Sturmian bounds for H₉⁸⁺ as a piece of the square lattice

Nuclei 1–9, each of charge 1, are fixed in the xy plane at (0,0), (0,1), (1,0), (1,1), (1,2), (2,2), (2,3), (3,2) and (3,3), in units of 0.6. An electron in ℝ³, at distances r₁, …, r₉ from them, has H = −½Δ − 1/r₁ − … − 1/r₉ in atomic units. We enclose its ground energy E.

Bounds are rounded outwards (lower ones down, upper ones up), and the ratios Mv/v up for E's lower bound and down for its upper one. Gaps and percentages of −E come from the printed bounds.

The point group C₂v makes the sites within {1,9}, {2,7}, {3,8} and {4,6} equivalent. The table gives the distances Rᵢⱼ, the potential of the other charges Zⱼ, and ⟨H⟩ (rounded up) in each nucleus's own 1s orbital. Distances, overlaps and matrices are shown rounded, but used unrounded.
site | to 1,9 | to 2,7 | to 3,8 | to 4,6 | to 5 | Σ Zⱼ/Rᵢⱼ | 1s energy
1 | 2.55 | 0.6, 2.16 | 0.6, 2.16 | 0.849, 1.70 | 1.34 | 7.16 | −5.43
2 | 0.6, 2.16 | 1.70 | 0.849, 1.90 | 0.6, 1.34 | 0.849 | 8.01 | −5.88
3 | 0.6, 2.16 | 0.849, 1.90 | 1.70 | 0.6, 1.34 | 1.2 | 7.67 | −5.77
4 | 0.849, 1.70 | 0.6, 1.34 | 0.6, 1.34 | 0.849 | 0.6 | 9.44 | −6.43
5 | 1.34 (×2) | 0.849 (×2) | 1.2 (×2) | 0.6 (×2) | – | 8.85 | −6.37
Site 4 gives E ≤ −6.43, and merging all 9 units of charge gives E ≥ −40.5.

In the inner product of −½Δ + k²/2, k/rᵢ = Σₙ Pᵢₙ/n, where Pᵢₙ projects on the n² Sturmians of shell n about site i (hydrogen orbitals, all with exponent k). So H ≥ −k²/2 exactly when K = Σ ZᵢPᵢₙ/n is at most k (Birman–Schwinger). Past shell N, replacing 1/n by 1/(N+1) raises K and gives a lower bound on E, while replacing it by 0 gives an upper bound. As Σₙ Pᵢₙ = 1, either leaves a finite matrix.

For N = 1, K ≤ 4.5 + ½Σ ZᵢPᵢ₁, and that sum's nonzero eigenvalues are those of Mᵢⱼ = S(Rᵢⱼ)Zⱼ, with the overlap S(R) = (1+kR)e^(−kR). For a positive v, the top one lies between the least and greatest (Mv)ᵢ/vᵢ (Collatz–Wielandt). At k = 5.3, S(0.6) = 0.174, S(0.849) = 0.061, S(1.2) = 0.013, S(1.34) = 0.0066, S(1.70) = 0.0012 and the rest are under 0.0005. Here are M, with its columns summed over equivalent sites, and a v:
M | 1,9 | 2,7 | 3,8 | 4,6 | 5 | v | Mv/v
1 | 1.000 | 0.174 | 0.174 | 0.062 | 0.007 | 2 | 1.452
2 | 0.174 | 1.001 | 0.062 | 0.180 | 0.061 | 2 | 1.600
3 | 0.174 | 0.062 | 1.001 | 0.180 | 0.013 | 2 | 1.527
4 | 0.062 | 0.180 | 0.180 | 1.061 | 0.174 | 3 | 1.518
5 | 0.013 | 0.122 | 0.025 | 0.348 | 1 | 3 | 1.456
So K ≤ 4.5 + 1.600/2 ≤ 5.3, and E ≥ −14.045.
For the upper bound, K ≥ Σ ZᵢPᵢ₁. At k = 2.8, S(0.6) = 0.499, S(0.849) = 0.314, S(1.2) = 0.151, S(1.34) = 0.111, S(1.70) = 0.050, S(1.90) = 0.031, S(2.16) = 0.017 and S(2.55) = 0.0065. Here are M, with its columns summed over equivalent sites, and a v:
M | 1,9 | 2,7 | 3,8 | 4,6 | 5 | v | Mv/v
1 | 1.007 | 0.516 | 0.516 | 0.363 | 0.111 | 4 | 2.879
2 | 0.516 | 1.050 | 0.345 | 0.611 | 0.314 | 5 | 2.847
3 | 0.516 | 0.345 | 1.050 | 0.611 | 0.151 | 4 | 3.139
4 | 0.363 | 0.611 | 0.611 | 1.314 | 0.499 | 6 | 2.971
5 | 0.222 | 0.627 | 0.303 | 0.999 | 1 | 6 | 2.871
So K reaches 2.847 ≥ 2.8, and E ≤ −3.92.

More shells, with k tuned, give these bounds in interval arithmetic. Only functions invariant under C₂v are needed, as the ground state is positive.
N | functions | tail 9/(N+1) | lower | upper | gap/(−E) | time
1 | 5 | 9/2 | −13.9 | −4.1 | 110% | 30 ms
2 | 19 | 3 | −10.1 | −6.3 | 43% | 20 ms
3 | 47 | 9/4 | −9.24 | −7.76 | 17% | 20 ms
4 | 93 | 9/5 | −9.03 | −8.49 | 6.0% | 30 ms
6 | 258 | 9/7 | −8.954 | −8.869 | 0.95% | 60 ms
8 | 550 | 1 | −8.943 | −8.918 | 0.28% | 0.2 s
12 | 1659 | 9/13 | −8.9378 | −8.9322 | 0.063% | 2.4 s
From N = 8 to 12 the gap falls like N^−3.7. The upper bound passes site 4's −6.43 by N = 3. An uncertified Ritz calculation in 423 Gaussians gives −8.9355.

A cut only misprices the weight beyond it. Here, uncertified, are the N = 12 trial state's weights ⟨Pᵢₙ⟩ in percent, the Gaussians' ⟨1/rᵢ⟩ = −∂E/∂Zᵢ, and the same derivative of the N = 2 lower bound.
site | n=1 | 2 | 3 | 4 | 5 | n>5 | ⟨1/rᵢ⟩ | at N=2
1 | 5.3 | 17.2 | 26.0 | 23.0 | 15.1 | 13.4 | 0.887 | 1.38
2 | 13.6 | 29.6 | 28.5 | 16.2 | 7.2 | 4.9 | 1.18 | 1.58
3 | 9.8 | 25.5 | 30.0 | 19.9 | 9.1 | 5.7 | 1.07 | 1.47
4 | 36.5 | 35.5 | 18.9 | 6.3 | 1.7 | 1.1 | 1.67 | 1.94
5 | 34.1 | 42.6 | 18.1 | 3.8 | 0.8 | 0.6 | 1.67 | 1.82
So ⟨−½Δ⟩ ≈ −8.936 + 2×0.887 + 2×1.18 + 2×1.07 + 2×1.67 + 1.67 ≈ 2.3. Cutting only some sites from 8 shells to 2 drops the lower bound from −8.943 to −9.309 for {1,9} (4.1% of −E), −9.171 for {3,8} (2.6%), −9.131 for {2,7} (2.1%), −9.002 for {4,6} (0.66%) and −8.960 for {5} (0.19%).

Taking one nucleus away, with the others fixed, releases its repulsion less the rise in E:
removed | N | new E | repulsion lost | net energy released
1 | 8 | [−8.162, −8.145] | [7.1637, 7.1638] | [6.370, 6.394]
2 | 8 | [−7.948, −7.925] | [8.0142, 8.0143] | [7.001, 7.031]
3 | 8 | [−8.012, −7.990] | [7.6690, 7.6691] | [6.721, 6.749]
4 | 8 | [−7.564, −7.536] | [9.4369, 9.4370] | [8.035, 8.069]
5 | 13 | [−7.4475, −7.4429] | [8.8477, 8.8478] | [7.352, 7.364]
Losing nucleus 4 provably releases most among these.